Bounds on the lowest ²Σ⁺ and ⁴Σ⁺ levels of LiHeH³⁺ (line with spacings R and 5R/4, R = 1.25 bohr)

Three electrons move in the continuum around fixed nuclei: He, H and Li lie on a line in that order, with spacings R and 5R/4, where R = 1.25. In atomic units Ĥ = h₁ + h₂ + h₃ + 1/r₁₂ + 1/r₁₃ + 1/r₂₃, with h = −∇²/2 − 2/r_He − 1/r_H − 3/r_Li. Energies omit the nuclear repulsion, 2/1.25 + 3/1.5625 + 6/2.8125 ≈ 5.653. The point group is C∞v, of whose rotations about the z axis only multiples of 45° are used to sort the states. In each of the sectors ²Σ⁺ (totally symmetric) and ⁴Σ⁺, the levels are E₀ ≤ E₁ ≤ …, with each multiplet counted once. Enclose E₀.

Bounds are rounded outwards (lower ones and ρ down, upper ones up). Percentage gaps come from the printed numbers.

The simplest bound unites the centres. With the hydrogen-like g_A = −∇²/2 − 6/r_A, h = (1/3)g_He + (1/6)g_H + (1/2)g_Li, so dropping the repulsion and filling each g's shells gives at least −40.5 for doublets (1s² 2s) and −27 for quartets (1s 2s 2p). The states of h below −0.87 are counted by the eigenvalues above 1 of its Birman–Schwinger kernel. Expanding that in 1950 Sturmians, with a bound on the rest, shows that eigenvalue number 29 is at most 0.978, so there are only 28: 10×σ + 5×π + 3×δ + φ. Gaussian orbitals |i⟩ approximate those, and 3×π + 5×σ + δ more allow for correlation. Bounds on their residuals prove h ≥ Σ eᵢ|i⟩⟨i| − 0.87(1 − P), where P projects on all 41. These are the main ones used below, with their radius about the centre of charge, their mean inverse distance from each kind of centre (which shows where they sit) and their e:

orbital | √⟨r²⟩ | ⟨1/r_He⟩ | ⟨1/r_H⟩ | ⟨1/r_Li⟩ | e
1σ | 1.29 | 0.36 | 0.66 | 2.98 | −5.878
2σ | 1.51 | 1.72 | 1.10 | 0.46 | −4.040
3σ | 1.41 | 1.06 | 1.17 | 0.75 | −3.005
1π | 1.73 | 0.45 | 0.66 | 0.73 | −2.434
4σ | 2.4 | 0.31 | 0.45 | 0.79 | −2.075
5σ | 2.6 | 0.54 | 0.64 | 0.48 | −1.771
6σ | 2.3 | 0.66 | 0.58 | 0.60 | −1.514
1δ | 2.6 | 0.37 | 0.45 | 0.43 | −1.484
1φ | 3.8 | 0.28 | 0.31 | 0.29 | −0.973

Without repulsion a configuration has its bare energy, the sum of its e. Bazley's projection restores part of the repulsion: by Cauchy–Schwarz, 1/r₁₂ is at least the operator that is (Q r₁₂ Q)⁻¹ on a set Q of orbital pairs and 0 elsewhere. One use of it is to split Ĥ into pairs, as half the sum of hᵢ + hⱼ + 2/rᵢⱼ. Each term is then above −9.093 (³Σ⁺) as a triplet and −9.133 (¹Σ⁺) as a singlet. That gives (3/4)(−9.093 − 9.133) ≥ −13.670 for doublets, which have on average 3/2 pairs of each kind, and (3/2)(−9.093) ≥ −13.640 for quartets, whose three pairs are all triplets. With the three projected repulsions kept together, a state with an electron outside P is only known to lie above the other two electrons' bound plus that electron's −0.87. That is a ceiling on the bounds, at −10.199 − 0.87 = −11.069 for doublets and −9.495 − 0.87 = −10.365 for quartets. With all pairs in Q, the sectors with the lowest bounds are:

sector | lowest configuration | bare | configurations | E₀ ≥
²Σ⁺ | (1σ)² 2σ | −5.878 − 5.878 − 4.040 = −15.796 | 2659 | −13.394
²Π | (1σ)² 1π | −5.878 − 5.878 − 2.434 = −14.190 | 3768 | −11.573
²Δ | (1σ)² 1δ | −5.878 − 5.878 − 1.484 = −13.240 | 2847 | ceiling
²Φ | (1σ)² 1φ | −5.878 − 5.878 − 0.973 = −12.729 | 1962 | ceiling
⁴Σ⁺ | 1σ 2σ 3σ | −5.878 − 4.040 − 3.005 = −12.923 | 1109 | −11.309
⁴Π | 1σ 2σ 1π | −5.878 − 4.040 − 2.434 = −12.352 | 1780 | −10.875
⁴Δ | 1σ 2σ 1δ | −5.878 − 4.040 − 1.484 = −11.402 | 1312 | ceiling
⁴Φ | 1σ 2σ 1φ | −5.878 − 4.040 − 0.973 = −10.891 | 905 | ceiling
⁴Σ⁻ | 1σ (1π)² | −5.878 − 2.434 − 2.434 = −10.746 | 849 | ceiling

The next bare energies in ²Σ⁺ are (1σ)² 3σ at −14.761, 1σ (2σ)² at −13.958 and (1σ)² 4σ at −13.831. The next bare energies in ⁴Σ⁺ are 1σ 2σ 4σ at −11.993, 1σ 2σ 5σ at −11.689 and 1σ 2σ 6σ at −11.432. With Q limited to pairs of the lowest orbitals (36 s in all), the ceiling and the first two levels' bounds are:

orbitals | ²Σ⁺ ceiling | E₀ ≥ | E₁ ≥ | ⁴Σ⁺ ceiling | E₀ ≥ | E₁ ≥
2 | −11.267 | −13.630 | −13.403 | −10.389 | −12.525 | −11.595
3 | −11.249 | −13.592 | −12.455 | −10.374 | −11.580 | −11.436
5 | −11.247 | −13.589 | −12.453 | −10.374 | −11.580 | −11.436
8 | −11.220 | −13.562 | −12.217 | −10.372 | −11.430 | −11.274
12 | −11.211 | −13.548 | −12.190 | −10.370 | −11.378 | −10.883
18 | −11.202 | −13.538 | −12.179 | −10.369 | −11.368 | −10.716
28 | −11.196 | −13.531 | −12.172 | −10.369 | −11.358 | −10.713
34 | −11.176 | −13.509 | −12.145 | −10.367 | −11.342 | −10.703
41 | −11.069 | −13.394 | −12.103 | −10.365 | −11.309 | −10.687

For a normalized ψ of K symmetrized correlated Gaussians, λ = ⟨Ĥ⟩ is an upper bound and r = (Ĥ − λ)ψ is the residual. If λ < ρ ≤ E₁, then (Ĥ − E₀)(Ĥ − ρ) ≥ 0, which gives Temple's E₀ ≥ λ − ‖r‖²/(ρ − λ). Even with half its kinetic energy, h is certified to stay above −11.9. So with T the electrons' kinetic energy and any s > 0, Ĥ + c ≥ (T + s)/2 for c = 35.7 + s/2. Dividing the product by Ĥ + c discounts the residual's short wavelengths, and gives the weighted bound E₀ ≥ λ − μ(ρ + c)/(ρ − λ) for a certified μ ≥ 2⟨r|(T + s)⁻¹|r⟩. Both norms are rounded up far enough to cover the rounding of λ.

²Σ⁺ has ρ = −12.103, s = 10 and c = 40.7:

K | λ | ‖r‖² | μ | Temple's bound | weighted bound | seconds
4 | −13.045 | 30.1 | 0.260 | −45.0 | −20.939 | 0.2
8 | −13.154 | 22.7 | 0.108 | −34.8 | −16.093 | 0.5
16 | −13.208 | 14.2 | 0.0402 | −26.1 | −14.249 | 1.4
32 | −13.225 | 9.48 | 0.0140 | −21.68 | −13.582 | 3.9
64 | −13.2309 | 5.34 | 0.00376 | −17.97 | −13.3263 | 11
128 | −13.2323 | 2.36 | 0.000720 | −15.33 | −13.2506 | 38
256 | −13.23260 | 1.16 | 0.000131 | −14.26 | −13.23592 | 140

In the last row ρ − λ = 1.12960, so the weighted bound subtracts 0.000131·28.597/1.12960 ≤ 0.00332.

⁴Σ⁺ has ρ = −10.687, s = 10 and c = 40.7:

K | λ | ‖r‖² | μ | Temple's bound | weighted bound | seconds
4 | −11.037 | 23.2 | 0.244 | −77.4 | −31.961 | 0.2
8 | −11.157 | 21.1 | 0.140 | −56.1 | −20.098 | 0.5
16 | −11.225 | 12.1 | 0.0628 | −33.8 | −14.729 | 1.2
32 | −11.259 | 8.17 | 0.0239 | −25.6 | −12.514 | 3.0
64 | −11.270 | 4.83 | 0.00682 | −19.56 | −11.622 | 10
128 | −11.2734 | 2.63 | 0.00158 | −15.76 | −11.3543 | 36
256 | −11.2740 | 1.42 | 0.000364 | −13.70 | −11.2927 | 150

In the last row ρ − λ = 0.5870, so the weighted bound subtracts 0.000364·30.013/0.5870 ≤ 0.0187.

Here are the lower bounds together. In brackets is each one's gap to the best upper bound, relative to the ionization energy (the ion's ground energy, from a separate trial function, less this level's upper bound: −10.052 + 13.232 = 3.180 for ²Σ⁺) and the mean electron repulsion (1.586 for ⁴Σ⁺).

method | ²Σ⁺ | ⁴Σ⁺
united centres | −40.5 (857%) | −27 (992%)
bare | −15.796 (81%) | −12.923 (104%)
pairs | −13.670 (14%) | −13.640 (149%)
Bazley, 41 orbitals | −13.394 (5.1%) | −11.309 (2.2%)
Temple | −14.26 (32%) | −13.70 (153%)
weighted | −13.23592 (0.10%) | −11.2927 (1.2%)
E₀ ∈ | [−13.23592, −13.23260] | [−11.2927, −11.2740]

⁴Σ⁺ − ²Σ⁺ is in [1.93990, 1.96192], and the first row whose bound on ⁴Σ⁺ proves that order is "bare". Adding at least 5.653 for the centres puts ²Σ⁺ above −7.583, at least 1.639 above separated ground-state Li⁺ + He⁺ + H⁺ (at most −(3 − 5/16)² − 2 ≤ −9.222, by a screened 1s² trial function). Adding at least 5.653 for the centres puts ⁴Σ⁺ above −5.640, at least 1.360 above separated ground-state Li²⁺ + He⁺ + H (−9/2 − 2 − 1/2 = −7). The lowest doublet is ²Σ⁺, as the same methods give ²Π ≥ −11.573 and at least −11.069 in every other sector. The lowest quartet is ⁴Σ⁺, as the same methods give ⁴Π ≥ −10.875 and at least −10.365 in every other sector. The last trial functions have these means, which are not bounds (Σ runs over the electrons or their pairs, and equivalent centres are averaged):

state | kinetic energy | r₁₂ | Σ1/rᵢⱼ | Σ1/r_He | Σ1/r_H | Σ1/r_Li
²Σ⁺ | 9.206 | 2.09 | 2.347 | 2.664 | 2.294 | 5.721
⁴Σ⁺ | 8.441 | 2.23 | 1.586 | 3.097 | 2.797 | 4.103